Consistent marginals for the spin-(½, 1) XX comb with single-ion anisotropy

Each cell n ∈ ℤ has spins aₙ and bₙ of lengths ½ and 1 (ħ = 1), and

H = Σₙ [aˣₙaˣₙ₊₁ + aʸₙaʸₙ₊₁ + 1.5 (aˣₙbˣₙ + aʸₙbʸₙ) + 2 (bᶻₙ)²].

Bound the ground-state energy per cell, e, by requiring a cluster's density matrix to look translation invariant.

Gaps and percentages come from the printed, rounded numbers, unless stated otherwise.

On the consecutive sites a₁, b₁, a₂, b₂, a₃ (written a₁…a₃), sharing each term equally among its copies gives

K = (1/2) (aˣ₁aˣ₂ + aʸ₁aʸ₂ + aˣ₂aˣ₃ + aʸ₂aʸ₃) + (3/4) (aˣ₁bˣ₁ + aʸ₁bʸ₁ + aˣ₂bˣ₂ + aʸ₂bʸ₂) + (bᶻ₁)² + (bᶻ₂)²,

whose translates add up to H. The sectors of K begin at −0.750432 for total Sᶻ = ±½ (18 states), −0.479 for ±3/2 (12), 0.720 for ±5/2 (5) and 2 for ±7/2 (1). So e ≥ −0.75044 (bounds are verified and rounded outwards). Averaged over translations, the true state has the same reduced density matrix (marginal) on a₁b₁a₂ and a₂b₂a₃, and minimizing ⟨K⟩ under that condition raises the bound to −0.74470. To see what matters, each row below requires one more operator to have the same mean on all its copies in the cluster. Each was picked for its gain and simplicity, from up to 13 tried at that step. Any last rows that gained almost nothing are left out.

operator | copies' means in the previous optimal density matrix | e ≥ | part of the full gain so far | lost if only this row is dropped (from unrounded values)
aˣₙaˣₙ₊₁ + aʸₙaʸₙ₊₁ | −0.267, −0.345 | −0.74766 | 48% | 11%
aᶻₙbᶻₙ | −0.064, −0.055 | −0.74700 | 60% | 0.2%
bˣₙaˣₙ₊₁ + bʸₙaʸₙ₊₁ | 0.315, 0.348 | −0.74607 | 76% | 32%
aᶻₙaᶻₙ₊₁ | −0.081, −0.086 | −0.74520 | 91% | 21%
(bᶻₙ)² | 0.123, 0.121 | −0.74489 | 97% | 6%
{aₙ·bₙ, bₙ·aₙ₊₁} (anticommutator) | −0.703, −0.699 | −0.74484 | 98% | 0.9%

The multipliers of these conditions add terms that cancel between translates. Rounded, they give the certificate

K′ = 0.14 (aˣ₁aˣ₂ + aʸ₁aʸ₂) + 0.86 (aˣ₂aˣ₃ + aʸ₂aʸ₃) + 0.75 (aˣ₁bˣ₁ + aʸ₁bʸ₁) + 0.75 (aˣ₂bˣ₂ + aʸ₂bʸ₂) + 1.36 (bᶻ₁)² + 0.64 (bᶻ₂)² + 0.12 aᶻ₁bᶻ₁ − 0.12 aᶻ₂bᶻ₂ − 0.16 (bˣ₁aˣ₂ + bʸ₁aʸ₂) + 0.16 (bˣ₂aˣ₃ + bʸ₂aʸ₃) + 0.48 aᶻ₁aᶻ₂ − 0.48 aᶻ₂aᶻ₃ − 0.02 {a₁·b₁, b₁·a₂} + 0.02 {a₂·b₂, b₂·a₃}.

The sectors of K′ begin at −0.74493 for total Sᶻ = ±½, −0.519 for ±3/2, 0.364 for ±5/2 and 2 for ±7/2. So e ≥ −0.74493. The last row's −0.74484 uses the multipliers before rounding, and the full −0.74470 uses all the conditions, in separate certificates.

Matrix-product states of bond dimension χ give e ≤ −0.683 (χ = 2), −0.702 (χ = 4), −0.704 (χ = 8) and −0.705 (χ = 16 to 32). The best product state found has −0.500, so the correlation energy is about 0.205. The table's three lower bounds impose no condition, equal means for the terms of H, and equal marginals. The gap from the third to −0.705 is given relative to the correlation energy.

best cluster tried of each length | states | no condition | terms of H | marginals | gap | time
a₁b₁a₂ | 12 | −0.890 | −0.890 | −0.890 | 90% | 0.03 s
a₁…b₂ | 36 | −0.844 | −0.844 | −0.844 | 68% | 0.06 s
a₁…a₃ | 72 | −0.75044 | −0.7471 | −0.74470 | 19% | 0.09 s
a₁…b₃ | 216 | −0.737 | −0.736 | −0.732 | 13% | 0.3 s
b₁…b₄ | 648 | −0.807 | −0.736 | −0.732 | 13% | 2 s

Hence −0.732 ≤ e ≤ −0.705. The lower bound comes from the marginals on b₁…b₄, by a separate certificate that is not printed. On b₁…b₄, operators outside H close 13% of the gap left at −0.736.

uncertified mean | optimum on 5 spins | on 7 | trial state
aˣₙaˣₙ₊₁ + aʸₙaʸₙ₊₁ | −0.299 | −0.290 | −0.264
aˣₙbˣₙ + aʸₙbʸₙ | −0.459 | −0.450 | −0.457
(bᶻₙ)² | 0.122 | 0.117 | 0.122
aᶻₙbᶻₙ | −0.059 | −0.056 | −0.058
bˣₙaˣₙ₊₁ + bʸₙaʸₙ₊₁ | 0.328 | 0.315 | 0.291
aᶻₙaᶻₙ₊₁ | −0.078 | −0.074 | −0.061
{aₙ·bₙ, bₙ·aₙ₊₁} | −0.701 | −0.671 | −0.618

The optimum has entropy 1.00 bits on a₁…a₃ but 1.31 on a₁b₁a₂, a drop that no translation-invariant state can have. On b₁…b₄ the drop is 0.37 bits.

With coefficient g on O = (bᶻₙ)², equal marginals within a₁…b₃ and freshly optimized trial states with χ ≤ 16 give:

g | e ≥ | e ≤ | product state | gap | ⟨O⟩ at the optimum | in the trial state
0.5 | −1.028 | −1.010 | −0.791 | 8.2% | 0.316 | 0.324
1 | −0.895 | −0.873 | −0.651 | 9.9% | 0.222 | 0.230
2 | −0.732 | −0.705 | −0.500 | 13% | 0.117 | 0.122
3 | −0.641 | −0.611 | −0.427 | 16% | 0.070 | 0.072
4 | −0.585 | −0.552 | −0.386 | 20% | 0.046 | 0.047